A characteristic polynomial for the three-state quantum Potts model on a tetrahedron

The bonds ⟨ij⟩ are 1–2, 1–3, 1–4, 2–3, 2–4, 3–4. Each site has one of three colours. A bond with equal colours has energy J, and each change of one site's colour has amplitude −h. Enclose the lowest eigenvalue E₀ for
  (a) J = −6; h = 1
  (b) J = −1; h = 3
  (c) J = −3; h = 2

Bounds are rounded outwards (lower ones down, upper ones up). Percentages come from the rounded numbers as printed.

(a) No off-diagonal element is positive, so by Perron–Frobenius some ground state is nonnegative and has every symmetry. Up to the site permutations (1 2 3 4) and (1 2), and renaming the colours, the amplitudes (with their weights) are ψ₁ on AAAA (3), ψ₂ on AAAB (24), ψ₃ on AABB (18), ψ₄ on AABC (36). The weight w counts the configurations that share an amplitude. H is symmetric for the squared norm Σ wψ², and ⟨H⟩ = Σ wψ(Hψ)/Σ wψ². On the amplitudes, H acts as
  (Hψ)₁ = −36ψ₁ − 8ψ₂
  (Hψ)₂ = −ψ₁ − 19ψ₂ − 3ψ₃ − 3ψ₄
  (Hψ)₃ = −4ψ₂ − 12ψ₃ − 4ψ₄
  (Hψ)₄ = −2ψ₂ − 2ψ₃ − 10ψ₄
The sums of the principal minors, size by size, are −36 − 19 − 12 − 10 = −77; 676 + 432 + 360 + 216 + 184 + 112 = 1980; −7680 − 6544 − 4032 − 1984 = −20240; 70528. So q(x) = det(x − H) = x⁴ + 77x³ + 1980x² + 20240x + 70528 = (x + 8)(x³ + 69x² + 1428x + 8816).

Expand about a whole number just below the spectrum: q(−37 + u) = u⁴ − 71u³ + 1647u² − 12653u + 6148. The roots u are real because H is Hermitian, and positive because the signs alternate. With cₖ the coefficient of uᵏ, Σ 1/u = −c₁/c₀ and Σ 1/u² = (c₁² − 2c₀c₂)/c₀², and each sum exceeds the term of the lowest root. Σ 1/u = 12653/6148 gives E₀ ≥ −36.5142 (Newton's step), and Σ 1/u² = (12653² − 2·6148·1647)/6148² gives E₀ ≥ −37 + 6148/√139846897 ≥ −36.4802. The quotient of the sums is a weighted mean of the roots, so E₀ ≤ −37 + 12653·6148/139846897 ≤ −36.4437. The trial state ψ = (12, 1, 0, 0) has Hψ = (−440, −31, −4, −2) and ⟨H⟩ = (−15840 − 744)/(432 + 24) = −691/19 ≤ −36.3684.

Hence −36.4802 ≤ E₀ ≤ −36.4437, a gap of 8.2% of the upper bound's depth below the best unsymmetrized configuration (at −36). Numerically (uncertified) E₀ ≈ −36.4796, so the upper bound has 98% of the slack.

(b) Now
  (Hψ)₁ = −6ψ₁ − 24ψ₂
  (Hψ)₂ = −3ψ₁ − 6ψ₂ − 9ψ₃ − 9ψ₄
  (Hψ)₃ = −12ψ₂ − 2ψ₃ − 12ψ₄
  (Hψ)₄ = −6ψ₂ − 6ψ₃ − 13ψ₄
The minors add to −6 − 6 − 2 − 13 = −27; −36 + 12 + 78 − 96 + 24 − 46 = −64; 720 + 792 + 276 + 492 = 2280; 360. So q(x) = x⁴ + 27x³ − 64x² − 2280x + 360.

Now q(−27 + u) = u⁴ − 81u³ + 2123u² − 18507u + 15264. Σ 1/u = 6169/5088 gives E₀ ≥ −26.1753, and Σ 1/u² = (18507² − 2·15264·2123)/15264² gives E₀ ≥ −27 + 15264/√277698105 ≥ −26.0841. Their quotient gives E₀ ≤ −27 + 18507·15264/277698105 ≤ −25.9827. The trial state ψ = (9, 8, 7, 7) has Hψ = (−246, −201, −194, −181) and ⟨H⟩ = (−6642 − 38592 − 24444 − 45612)/(243 + 1536 + 882 + 1764) = −7686/295 ≤ −26.0542.

Hence −26.0841 ≤ E₀ ≤ −26.0542, a gap of 0.15% of the trial energy's depth below the best unsymmetrized configuration (at −6). Numerically E₀ ≈ −26.0819, so the upper bound has 93% of the slack.

(c) Now
  (Hψ)₁ = −18ψ₁ − 16ψ₂
  (Hψ)₂ = −2ψ₁ − 11ψ₂ − 6ψ₃ − 6ψ₄
  (Hψ)₃ = −8ψ₂ − 6ψ₃ − 8ψ₄
  (Hψ)₄ = −4ψ₂ − 4ψ₃ − 11ψ₄
The minors add to −18 − 11 − 6 − 11 = −46; 166 + 108 + 198 + 18 + 97 + 34 = 621; −132 − 1394 − 612 − 86 = −2224; 460. So q(x) = x⁴ + 46x³ + 621x² + 2224x + 460.

Now q(−24 + u) = u⁴ − 50u³ + 765u² − 3392u + 652. Σ 1/u = 848/163 gives E₀ ≥ −23.8078, and Σ 1/u² = (3392² − 2·652·765)/652² gives E₀ ≥ −24 + 652/√10508104 ≥ −23.7989. Their quotient gives E₀ ≤ −24 + 3392·652/10508104 ≤ −23.7895. The trial state ψ = (11, 4, 3, 2) has Hψ = (−262, −96, −66, −50) and ⟨H⟩ = (−8646 − 9216 − 3564 − 3600)/(363 + 384 + 162 + 144) = −8342/351 ≤ −23.7663.

Hence −23.7989 ≤ E₀ ≤ −23.7895, a gap of 0.16% of the upper bound's depth below the best unsymmetrized configuration (at −18). Numerically E₀ ≈ −23.79877, so the upper bound has 99% of the slack.